Onsager's bound for 24 ions in a quartic trap

24 classical point ions move in three dimensions, each of charge q = 1. A pair at distance r has the energy qq′/r, and the trap gives each particle ρ⁴/4 − ρ²/2, where ρ is its distance from the centre. Enclose the lowest energy E₀.

Bounds are rounded outwards (lower ones down, upper ones up). Gaps come from the printed bounds.

Onsager's idea is to smear each charge over a ball of radius a. By Newton's theorem that can only lower the repulsions, and it adds the self-energy 3q²/(5a). The result is a charged fluid, whose energy is convex in its density, so it can't lie below the fluid's equilibrium.

Averaging over the ball takes ρ² to ρ² + (3/5)a² and ρ⁴ to ρ⁴ + 2a²ρ² + (3/7)a⁴. With a = 0.64 (the best in a scan by steps of 0.01), a ball in the well W = ρ⁴/4 − 1.4096ρ²/2 thus has the true trap energy minus 0.15524. In equilibrium Gauss's law puts the charge y = ρ²W′ = ρ⁵ − 1.4096ρ³ within ρ, so the fluid runs from ρ = 1.1873 to R = 2.04913, where y = 24. Its energy ∫ (y/ρ + W) dy is the rise of 0.694444ρ⁹ − 2.26543ρ⁷ + 1.78827ρ⁵ between them, which is 163.35 with the unrounded edges and coefficients. Correcting 24 trap energies, and removing 24 self-energies of 0.93750, gives E₀ ≥ 144.57. These other radii do worse:
a | coefficient of ρ²/2 | inner edge | outer edge | self-energy | lower bound
0.34 | −1.1156 | 1.056 | 2.014 | 1.7647 | 132.9
0.44 | −1.1936 | 1.093 | 2.023 | 1.3636 | 140.3
0.54 | −1.2916 | 1.136 | 2.035 | 1.1111 | 143.6
0.74 | −1.5476 | 1.244 | 2.066 | 0.8108 | 143.8
0.84 | −1.7056 | 1.306 | 2.086 | 0.7143 | 141.8
1.04 | −2.0816 | 1.443 | 2.134 | 0.5769 | 135.1

The best of 300 numerical descents gives 144.57 ≤ E₀ ≤ 146.82. Its particles lie at these ρ:
fluid | crystal | 2a | median distance to the nearest particle
1.19–2.05 | 24 at 1.70 | 1.28 | 1.22

Overlapping balls account for under 0.1% of the gap (uncertified, from unrounded values): 24 pairs within 1.28, the closest at 1.22. The rest is the smeared crystal's energy above the fluid's. Relative to the correlation energy, 31.83, by which the crystal undercuts the 178.65 of a fluid in the true trap, the gap is 7.1%.